He₂³⁺ along a magnetic field of 4.7e7 T

Nuclei of charges 2 and 2 are fixed on the z axis at −0.1 and 0.1, at distances r₁ and r₂ from the electron. In atomic units the nonrelativistic electron has H = ½(p + A)² − 100 − 2/r₁ − 2/r₂, with A = 100(−y, x, 0), so B = 200, and the lowest Landau level is at 0. In the 3D continuum, enclose E, the lowest level with L_z = 0.

Bounds, including those on constants and percentages, are rounded outwards (lower ones down, upper ones up), as are the least and greatest depths. Gaps and percentages come from the printed numbers.

A share 0.36 of p²/2 holds the united charge's level n = 1 at −8/0.36, and lowers the Landau level by 100(1 − √0.64) ≈ 20.0, so E ≥ −42.3.

The Landau level n costs 200n. Let Vₙ(z) be the attraction's element between levels 0 and n. A unit charge at the origin has V₀ = 10·g, with ζ = 10·|z| and g = √π exp(ζ²) erfc ζ. That peaks at √(100π) ≤ 17.8, where (Vₙ/V₀)² = 1/4, 9/64 and 25/256 for n = 1, 2, 3, and falls as 1/|z| − 0.005/|z|³. On n ≥ 1, a computed matrix norm gives 1/r ≤ 1.61n√B, so the attraction uses at most 4·1.61/√200 ≤ 0.46 of those levels' cost. Completing the square on them puts E between the lowest levels of the 1D wells V₀ (of all the nuclei) and
  W = V₀ + Y/0.54,  Y = Σ Vₙχₙ over all n ≥ 1.
Freezing z gives χₙ = Vₙ/(200n), and Schur's test allows the smoothed χₙ = (200n + ½p_z²)⁻¹Vₙ. The table's Y is summed from unrounded Vₙ.
z | axial attraction | V₀ | V₁ | V₂ | frozen Y | smoothed Y
0 | 40.0 | 30.3 | 5.47 | 2.0 | 0.16 | 0.23
0.1 | ∞ | 44.5 | 18.5 | 13 | 2.9 | 1.6
0.125 | 88.9 | 35.5 | 10.9 | 6.5 | 0.78 | 0.65
0.15 | 48.0 | 29.3 | 6.81 | 3.4 | 0.27 | 0.29
0.2 | 26.7 | 21.5 | 3.02 | 1.0 | 0.049 | 0.069
0.3 | 15.0 | 13.9 | 0.873 | 0.15 | 0.0039 | 0.0059
0.6 | 6.86 | 6.75 | 0.0991 | 0.0044 | 4.9e-5 | 5.5e-5
2.1 | 1.91 | 1.91 | 0.00217 | 7.5e-6 | 2.4e-8 | 2.4e-8

The nodes of u″ = −q²u, q² = 2(depth + ε), count the levels below ε. Take ε = −28.8 with the frozen W's greatest depth in each step, and ε = −22.3 with V₀'s least. Start from u′(0) = 0, by symmetry, and carry q and u′/u unrounded.
z | greatest | q | final u′/u | least | q | final u′/u
0 to 0.04 | 32.7 | 2.79 | −0.313 | 30.3 | 4.00 | −0.646
0.04 to 0.07 | 37.7 | 4.22 | −0.858 | 32.1 | 4.43 | −1.26
0.07 to 0.09 | 44.4 | 5.59 | −1.51 | 36.3 | 5.29 | −1.87
0.09 to 0.1 | 49.9 | 6.50 | −1.96 | 41.2 | 6.15 | −2.29
0.1 to 0.12 | 49.9 | 6.50 | −2.93 | 37 | 5.42 | −3.02
0.12 to 0.14 | 38.9 | 4.49 | −3.54 | 31.4 | 4.27 | −3.61
0.14 to 0.16 | 32.3 | 2.65 | −3.96 | 27.3 | 3.16 | −4.10
0.16 to 0.19 | 27.8 | 1.41i | −4.43 | 22.6 | 0.775 | −4.70
0.19 to 0.24 | 22.9 | 3.44i | −4.92 | 17.6 | 3.07i | −5.52
0.24 to 0.32 | 17.8 | 4.69i | −5.20 | 12.9 | 4.34i | −7.07
Beyond 0.32 the depths 13.1 and 0 add a node if u′/u < −5.60 and −6.68. With 0 and 1 nodes in z > 0, −28.8 ≤ E ≤ −22.3.

With fine steps, and χ₁ to χ_N smoothed and used in the trial f(z)(|0⟩ + Σχₙ|n⟩):
N | lower | upper | gap/binding | seconds
0 | −25.82 | −24.85 | 3.8% | 0.4
1 | −25.70 | −25.12 | 2.3% | 0.4
3 | −25.66 | −25.19 | 1.9% | 0.4
10 | −25.64 | −25.21 | 1.7% | 0.4
40 | −25.64 | −25.22 | 1.7% | 0.4
Relative gaps use the electron's binding energy at the best upper bound, 25.22, or about 690 eV. The adiabatic approximation, which keeps V₀ alone, has its level between −24.86 and −24.85. So the fine steps account for a gap of at most 0.040%, and that approximation misses between 1.4% and 3.2% of the binding. The binding energy is overstated 1.68 times by the shared kinetic energy.

The adiabatic state has ⟨V₀⟩ ≈ 29.6 and √⟨z²⟩ ≈ 0.166 (uncertified), and rms distance from the axis √(2/200) ≈ 0.100.

At spacing R the nuclei repel with 4/R:
R | E from | to | total from | to
0.05 | −30.4 | −29.3 | 49.6 | 50.7
0.1 | −28.9 | −28.1 | 11.1 | 11.9
0.15 | −27.3 | −26.6 | −0.7 | 0.1
0.2 | −25.7 | −25.2 | −5.7 | −5.2
0.3 | −22.9 | −22.5 | −9.6 | −9.1
0.4 | −20.7 | −20.4 | −10.7 | −10.4
0.8 | −15.9 | −15.6 | −10.9 | −10.6
These points don't bracket a minimum. A lone He⁺ with L_z = 0 has its lowest level between −12.2 and −12.0, below every total here.